Bottom of the lowest band, from local energies, in a tetragonal lattice with space group P4₂cm

A particle in the infinite continuum has H = −∇² + V, where

V = C₁ − 2.5 C₂ + 1.5 C₃
C₁ = cos x + cos y
C₂ = sin x sin y cos z
C₃ = sin 2z

The coordinates are the phases bᵢ·r of the cell's reciprocal basis, so ∇² = ∂x² + ∂y² + 0.75∂z², with energies in units of ħ²b₁²/2m. Reciprocal vectors G = (h, j, l) have integer entries, and |G|² = h² + j² + 0.75l². Bound the least energy E₀, which is measured from V's mean.

Bounds are rounded outwards (lower ones down, upper ones up). Percentages come from the printed numbers.

Term by term V ≥ −(1×2 + 2.5×1 + 1.5×1) = −6, and subdividing the cell proves V ≥ v = −3.95. To improve on E₀ ≥ −3.95, write H = (∇ + ∇S)†·(∇ + ∇S) + ε, with S real and periodic. Here ε = V + ∇²S − |∇S|² is the local energy of exp(−S). The first term is nonnegative and annihilates exp(−S), so min ε ≤ E₀ ≤ max ε (Barta).

Build S from C₁, C₂ and C₃. Each symmetrized wave C below has −∇²C = tC, so its coefficient in ∇Cᵢ·∇Cⱼ is that in CᵢCⱼ times (tᵢ + tⱼ − t)/2.

wave | t | size at most
C₁ | 1 | 2
C₂ | 2.75 | 1
C₃ | 3 | 1
C₄ = cos x cos y | 2 | 1
C₅ = sin x sin y sin z | 2.75 | 1
C₆ = cos 2z | 3 | 1
C₇ = cos 2x + cos 2y | 4 | 2
C₈ = cos x sin 2z + cos y sin 2z | 4 | 2
C₉ = sin 2x sin y cos z + sin x sin 2y cos z | 5.75 | 2
C₁₀ = cos 2x cos 2z + cos 2y cos 2z | 7 | 2
C₁₁ = cos 2x cos 2y | 8 | 1
C₁₂ = sin x sin y sin 3z | 8.75 | 1
C₁₃ = cos 2x cos 2y cos 2z | 11 | 1
C₁₄ = cos 4z | 12 | 1

C₁² = 1 + 2 C₄ + (1/2) C₇, so |∇C₁|² = 1 − (1/2) C₇
C₁C₂ = (1/2) C₉, so ∇C₁·∇C₂ = −(1/2) C₉
C₁C₃ = C₈, so ∇C₁·∇C₃ = 0
C₂² = 1/8 + (1/8) C₆ − (1/8) C₇ − (1/8) C₁₀ + (1/8) C₁₁ + (1/8) C₁₃, so |∇C₂|² = 11/32 + (5/32) C₆ − (3/32) C₇ + (3/32) C₁₀ − (5/32) C₁₁ − (11/32) C₁₃
C₂C₃ = (1/2) C₅ + (1/2) C₁₂, so ∇C₂·∇C₃ = (3/4) C₅ − (3/4) C₁₂
C₃² = 1/2 − (1/2) C₁₄, so |∇C₃|² = 3/2 + (3/2) C₁₄

For S = s₁C₁ + s₂C₂ + s₃C₃, ε has mean −s₁² − 0.34375 s₂² − 1.5 s₃², and its terms include C₁ times 1 − s₁, C₂ times −2.5 − 2.75 s₂ and C₃ times 1.5 − 3 s₃.

The coefficients 1, −10/11 and 0.5 would make ∇²S cancel V. Tuned for a term-by-term estimate, S = 0.046 C₁ − 0.9 C₂ + 0.046 C₃ gives
ε = −0.2837275 + 0.954 C₁ − 0.025 C₂ + 1.362 C₃ + 0.0621 C₅ − 0.1265625 C₆ + 0.0769955 C₇ − 0.0414 C₉ − 0.0759375 C₁₀ + 0.1265625 C₁₁ − 0.0621 C₁₂ + 0.2784375 C₁₃ − 0.003174 C₁₄.
The waves add up to at most 4.343 in size, so E₀ ≥ −4.63, which is no better than v.

Tuned for the true minimum, S = 0.38 C₁ − 0.49 C₂ + 0.34 C₃ gives
ε = −0.400334375 + 0.62 C₁ − 1.1525 C₂ + 0.48 C₃ + 0.2499 C₅ − 0.037515625 C₆ + 0.094709375 C₇ − 0.1862 C₉ − 0.022509375 C₁₀ + 0.037515625 C₁₁ − 0.2499 C₁₂ + 0.082534375 C₁₃ − 0.1734 C₁₄.
At (π/2, π/2, 0), ε ≈ −1.79, and subdivision proves −1.93 ≤ ε ≤ 1.8 everywhere.

Since min ε is concave in S, it can be maximized numerically, and then proved by subdivision. The listed waves join S in order of their terms' sizes in the last ε above. The shortfall is measured from the upper end of −1.2686 ≤ E₀ ≤ −1.2685, which Ritz's method and a Schur complement give in 619 fully symmetric functions (the ground state is positive, so it has that symmetry).

waves in S | rounded coefficients of C₁, C₂, C₃ | E₀ ≥ | relative shortfall | time
C₁, C₂ and C₃ | 0.38, −0.49, 0.34 | −1.93 | 52% | 73 ms
+ C₅, C₉ | 0.50, −0.62, 0.33 | −1.72 | 36% | 0.4 s
+ C₇, C₁₂, C₁₄ | 0.58, −0.66, 0.43 | −1.52 | 20% | 1.2 s
+ C₄, C₆, C₈, C₁₀, C₁₁, C₁₃ | 0.59, −0.71, 0.41 | −1.44 | 14% | 0.7 s
+ 14 more from the previous row's ε | 0.67, −0.76, 0.43 | −1.358 | 7.1% | 1.1 s

The dual of the first row minimizes the energy over densities subject only to the uncertainty relation ⟨−∇²⟩ ≥ (1/4) ⟨C₁⟩²/⟨1 − (1/2) C₇⟩ and those for other mixtures of C₁, C₂ and C₃. These means are uncertified:

mean of | relaxed density | ground state
C₁ | −0.9 | −1.1
C₂ | 0.28 | 0.15
C₃ | −0.65 | −0.42
−∇² | 0.70 | 0.82

Second-order perturbation theory gives −1²×1/1 − 2.5²×(1/8)/2.75 − 1.5²×(1/2)/3 ≈ −1.659, which is provably too low, by about 31% of |E₀|.